Is there a complete gap above band 1 of an oblique lattice with plane group p2?

An atom in the infinite continuum has H = −∇² + V with

V = −cos x − cos y.

The coordinates are the phases bᵢ·r of the cell's reciprocal basis, so ∇² = ∂x² + 0.5∂x∂y + 2∂y², with energies in units of ħ²b₁²/2m. Reciprocal vectors G = (h, j) have integer entries, and |G|² = h² + 0.5hj + 2j². Bound Δ = min E₂(k) − max E₁(k), over the whole Brillouin zone of the primitive cell. Γ is the point k = 0.

Bounds are rounded outwards (lower ones down, upper ones up), and squared distances are rounded up. Percentages and bounds on Δ come from the printed numbers, unless marked “before rounding” or “by slope”.

Term by term, V ≥ v = −(1×1 + 1×1) = −2. Treated as separate oscillators (uncertified), the wells give Δ ≈ 1.4.

well at (in units of π) | per primitive cell | V | curvatures κ | quanta √(2κ) | lowest level
(0, 0) | 1 | −2.00 | 0.941, 2.06 | 1.37, 2.03 | −0.30

Symmetry and time reversal leave 1/2 of the zone, a polygon with corners (4/31, −16/31), (−4/31, 16/31), (19/31, −14/31), (12/31, 14/31) and (12/31, −17/31), where |k|² ≤ 20/31. Plane waves up to a cutoff give upper bounds. On the rest H(k) ≥ d(G) = (|G| − |k|max)² − 2. If every d exceeds 0.8, subtracting Σ V|G⟩⟨G|V/(d − 0.8) over them (Schur) gives a lower matrix, whose levels below 0.8 are lower bounds at every k. Where a coarse search puts the edges, the two matrices give:

G² up to | waves | least d | E₁ at (1/2, −1/2) | E₂ at (1/2, 0)
5 | 13 | (√7 − 0.803)² − 2 ≈ 1.4 | [−0.498, −0.385] | [0.285, 0.371]
10 | 27 | (√12.5 − 0.803)² − 2 ≈ 5.5 | [−0.41389, −0.41365] | [0.36026, 0.36052]
20.5 | 51 | (√22.5 − 0.803)² − 2 ≈ 13.5 | [−0.413808, −0.413807] | [0.360390, 0.360391]

With 51 waves, the symmetry points and corners show that Δ ≤ 0.361 + 0.414 = 0.775:

k | levels for V = 0 | E₁ | E₂
Γ | 0, 1 (×2) | [−0.608, −0.607] | [0.675, 0.676]
(1/2, 0) | 1/4 (×2) | [−0.578, −0.577] | [0.360, 0.361]
(0, 1/2) | 1/2 (×2) | [−0.441, −0.440] | [0.503, 0.504]
(1/2, −1/2) | 5/8 (×2) | [−0.414, −0.413] | [0.413, 0.414]
(4/31, −16/31) | 16/31 (×2) | [−0.437, −0.436] | [0.495, 0.496]
(19/31, −14/31) | 20/31 (×3) | [−0.422, −0.421] | [0.430, 0.431]

In between, use that H(k) − |k|² is affine in k. Cut the domain into six cells and freeze the lowest state of each centre. Its energy is at least E₁ and convex in k, so the corners prove E₁ ≤ −0.168:

corners | top Ritz value there
(0, 0), (−4/31, 16/31), (12/31, 14/31) | −0.437, −0.306, −0.266
(4/31, −16/31), (0, 0), (8/31, −1/31) | −0.206, −0.574, −0.548
(4/31, −16/31), (19/31, −14/31), (8/31, −1/31) | −0.271, −0.300, −0.459
(4/31, −16/31), (19/31, −14/31), (12/31, −17/31) | −0.370, −0.334, −0.413
(8/31, −1/31), (0, 0), (12/31, 14/31) | −0.568, −0.538, −0.196
(8/31, −1/31), (19/31, −14/31), (12/31, 14/31) | −0.558, −0.178, −0.168

For E₂, cut the domain afresh, and in each cell add to the lower matrix a large multiple of the projector on the centre's lowest state. That has rank one, so the least eigenvalue μ is still at most E₂. For any point c, μ − |k − c|² is concave in k, so its least value at the corners bounds the whole cell. With rounded entries this gives E₂ ≥ −0.120:

corners | μ there | c | squared distance to c | least difference
(0, 0), (−4/31, 16/31), (12/31, 14/31) | 0.666, 0.375, 0.426 | (0.08, 0.4) | 0.343, 0.059, 0.108 | 0.316
(4/31, −16/31), (0, 0), (8/31, −1/31) | 0.305, 0.666, 0.459 | (0.17, −0.35) | 0.061, 0.245, 0.224 | 0.235
(4/31, −16/31), (19/31, −14/31), (8/31, −1/31) | 0.425, 0.320, 0.471 | (0.41, −0.35) | 0.158, 0.052, 0.201 | 0.267
(4/31, −16/31), (19/31, −14/31), (12/31, −17/31) | 0.490, 0.414, 0.426 | (0.44, −0.47) | 0.109, 0.033, 0.018 | 0.381
(8/31, −1/31), (0, 0), (12/31, 14/31) | 0.474, 0.634, 0.394 | (0.33, 0.25) | 0.175, 0.276, 0.091 | 0.299
(8/31, −1/31), (19/31, −14/31), (12/31, 14/31) | 0.443, 0.258, 0.310 | (0.5, −0.01) | 0.063, 0.378, 0.413 | −0.120

Conversely, E₁ ≥ −0.41380736 at (1/2, −1/2) and E₂ ≤ 0.36039090 at (1/2, 0), so Δ ≤ 0.77419826. The slack is the distance to that, as a share of its size. Now bisect the worst cell repeatedly, each half keeping its parent's bound if that is better. Here the corner values and distances aren't rounded. For comparison, the last column uses only that √(E + 2) has slope at most 1 in k, with at least as many cells.

cells | max E₁ ≤ | min E₂ ≥ | Δ ≥ | slack | time | Δ ≥, by slope
3 + 3 | 0.073 | −0.297 | −0.370 | 148% | 16 ms | −4.121
6 + 6 | −0.168 | −0.111 | 0.057 | 93% | 41 ms | −2.594
24 + 24 | −0.341 | 0.346 | 0.687 | 11% | 0.2 s | −0.482
100 + 100 | −0.41323 | 0.36039 | 0.77362 | 0.075% | 0.8 s | 0.298
400 + 100 | −0.41380713 | 0.36039037 | 0.77419750 | 9.8×10⁻⁵% | 1.7 s | 0.610

So 0.77419750 ≤ Δ ≤ 0.77419826, and the gap is complete. Before rounding, the cutoff's uncertainty in the two levels behind the upper bound makes up 42% of this interval. Discarding the cells whose bounds rule them out puts the maximum within 0.018 of (1/2, −1/2) and the minimum within 0.0029 of (1/2, 0), up to symmetry, so the gap is indirect. The oscillator estimate is about 1.8 times the gap.

The same proof at other depths gives:

V scaled by | max E₁ | min E₂ | Δ
0.25 | [0.458, 0.460] | [0.348, 0.351] | [−0.112, −0.107]
0.5 | [0.190, 0.192] | [0.400, 0.403] | [0.208, 0.213]
0.75 | [−0.104, −0.101] | [0.405, 0.406] | [0.506, 0.510]
1 | [−0.41380736, −0.41380713] | [0.36039037, 0.36039090] | [0.77419750, 0.77419826]

The gap opens between 0.25 and 0.5 times this depth.